A Jastrow factor for the transverse-field Ising model on a square with a triangular roof

Each site has a spin ½ with Pauli matrices X, Y, Z, and a string is a product of these. Enclose the lowest eigenvalue E₀ of
  (a) H = −2Z₁Z₂ + Z₁Z₄ + Z₁Z₅ + Z₂Z₃ + Z₂Z₅ + Z₃Z₄ − X₁ − X₂ − 2X₃ − 2X₄ − 2X₅
  (b) H = −Z₁Z₂ − Z₁Z₄ − Z₁Z₅ − Z₂Z₃ − Z₂Z₅ − Z₃Z₄ − 2X₁ − 2X₂ − 2X₃ − 3X₄ − 2X₅

Bounds are rounded outwards (lower ones down, upper ones up). Percentages come from the rounded numbers as printed.

(a) Call a bond broken if its ZZ term is positive, and let ψ be the product of a factor x for each broken bond. No off-diagonal element of H is positive, so the least value of Hψ/ψ is a lower bound (Barta). Flipping a spin multiplies ψ by x for each of its bonds that breaks, and by 1/x for each that heals. Divide the size of each ZZ coupling into shares for its first and second site. Then Hψ/ψ is a sum over sites of a field term, the coefficient of X times those factors, and a bond term, the shares of the broken bonds minus those of the others. Each site can be minimized separately. Take
bond | x | shares of its two sites
1–2 | 3/5 | 1, 1
1–4 | 3/4 | 1/4, 3/4
1–5 | 3/4 | 1/4, 3/4
2–3 | 3/4 | 1/4, 3/4
2–5 | 3/4 | 1/4, 3/4
3–4 | 3/4 | 1/2, 1/2
Each line names a site's bonds, and gives its field term plus its bond term for every pattern, in binary order with 1 for broken (00, 01, 10, 11 for two bonds):
  sites 1 (1–2, 1–4, 1–5) and 2 (1–2, 2–3, 2–5), x = (3/5, 3/4, 3/4), shares (1, 1/4, 1/4): −27/80 − 3/2, −3/5 − 1, −3/5 − 1, −16/15 − 1/2, −15/16 + 1/2, −5/3 + 1, −5/3 + 1, −80/27 + 3/2; least −147/80
  sites 3 (2–3, 3–4) and 4 (1–4, 3–4), x = (3/4, 3/4), shares (3/4, 1/2): −9/8 − 5/4, −2 − 1/4, −2 + 1/4, −32/9 + 5/4; least −19/8
  site 5 (1–5, 2–5), x = (3/4, 3/4), shares (3/4, 3/4): −9/8 − 3/2, −2, −2, −32/9 + 3/2; least −21/8
So E₀ ≥ −147/80 − 147/80 − 19/8 − 19/8 − 21/8 = −11.05.

For an upper bound, start from the state with X₁ = X₂ = X₃ = X₄ = X₅ = 1. With c = cos θ and s = sin θ, U = exp(iθG/2) has U†PU = cP + i·sPG if P anticommutes with G. Apply U in turn for
  G = Z₁Y₂, c₁ = 21/29, s₁ = 20/29
  G = Z₁Y₅, c₂ = 4/5, s₂ = −3/5
  G = Z₁Y₄, c₃ = 12/13, s₃ = −5/13
  G = Y₂Z₅, c₄ = 24/25, s₄ = −7/25
Only products of the fixed strings have nonzero means in the starting state, so ⟨Z₁Z₂⟩ = s₁c₄ + c₁s₂s₄ = 2841/3625, ⟨Z₁Z₄⟩ = s₃ = −5/13, ⟨Z₁Z₅⟩ = s₂ = −3/5, ⟨Z₂Z₃⟩ = ⟨Z₃Z₄⟩ = 0, ⟨Z₂Z₅⟩ = s₁s₂c₄ + c₁s₄ = −3/5, ⟨X₁⟩ = c₁c₂c₃ = 1008/1885, ⟨X₂⟩ = c₁c₄ − s₁s₂s₄ = 84/145, ⟨X₃⟩ = 1, ⟨X₄⟩ = c₃ = 12/13, ⟨X₅⟩ = c₂c₄ = 96/125. This gives ⟨H⟩ = −2·(2841/3625) − 5/13 − 3/5 − 3/5 − 1008/1885 − 84/145 − 2 − 2·(12/13) − 2·(96/125) = −1399/145 ≤ −9.6482.

Hence −11.05 ≤ E₀ ≤ −9.6482, a gap of 15% of the trial energy's depth below the spectrum's mean (at 0). Numerically (uncertified) E₀ ≈ −9.8536, so the lower bound has 85% of the slack.

(b) Take
bond | x | shares of its two sites
1–2 | 6/7 | 1/2, 1/2
1–4 | 4/5 | 1/4, 3/4
1–5 | 3/4 | 1/2, 1/2
2–3 | 4/5 | 1/2, 1/2
2–5 | 4/5 | 1/4, 3/4
3–4 | 4/5 | 1/2, 1/2
The site terms are
  site 1 (1–2, 1–4, 1–5), x = (6/7, 4/5, 3/4), shares (1/2, 1/4, 1/2): −36/35 − 5/4, −64/35 − 1/4, −45/28 − 3/4, −20/7 + 1/4, −7/5 − 1/4, −112/45 + 3/4, −35/16 + 1/4, −35/9 + 5/4; least −95/36
  site 2 (1–2, 2–3, 2–5), x = (6/7, 4/5, 4/5), shares (1/2, 1/2, 1/4): −192/175 − 5/4, −12/7 − 3/4, −12/7 − 1/4, −75/28 + 1/4, −112/75 − 1/4, −7/3 + 1/4, −7/3 + 3/4, −175/48 + 5/4; least −69/28
  site 3 (2–3, 3–4), x = (4/5, 4/5), shares (1/2, 1/2): −32/25 − 1, −2, −2, −25/8 + 1; least −57/25
  site 4 (1–4, 3–4), x = (4/5, 4/5), shares (3/4, 1/2): −48/25 − 5/4, −3 − 1/4, −3 + 1/4, −75/16 + 5/4; least −55/16
  site 5 (1–5, 2–5), x = (3/4, 4/5), shares (1/2, 3/4): −6/5 − 5/4, −15/8 + 1/4, −32/15 − 1/4, −10/3 + 5/4; least −49/20
So E₀ ≥ −95/36 − 69/28 − 57/25 − 55/16 − 49/20 ≥ −13.2707.

For an upper bound, take these blocks side by side (unnormalized, with Z = 1 on ↑):
  5|↑↑↑⟩ + 3|↑↑↓⟩ + 3|↑↓↑⟩ + 3|↑↓↓⟩ + 3|↓↑↑⟩ + 3|↓↑↓⟩ + 3|↓↓↑⟩ + 5|↓↓↓⟩ on sites 1, 2 and 5, with ⟨X₁⟩ = ⟨X₂⟩ = ⟨X₅⟩ = 12/13, ⟨Z₁⟩ = ⟨Z₂⟩ = 0, ⟨Z₁Z₂⟩ = ⟨Z₁Z₅⟩ = ⟨Z₂Z₅⟩ = 4/13
  5|↑↑⟩ + 4|↑↓⟩ + 4|↓↑⟩ + 5|↓↓⟩ on sites 3 and 4, with ⟨X₃⟩ = ⟨X₄⟩ = 40/41, ⟨Z₃⟩ = ⟨Z₄⟩ = 0, ⟨Z₃Z₄⟩ = 9/41
A term's mean is the product of its parts' means in the blocks. This gives ⟨H⟩ = −4/13 − 4/13 − 4/13 − 9/41 − 2·(12/13) − 2·(12/13) − 2·(40/41) − 3·(40/41) − 2·(12/13) = −6161/533 ≤ −11.5590.

Hence −13.2707 ≤ E₀ ≤ −11.5590, a gap of 15% of the trial energy's depth below the spectrum's mean (at 0). Numerically E₀ ≈ −11.8481, so the lower bound has 83% of the slack.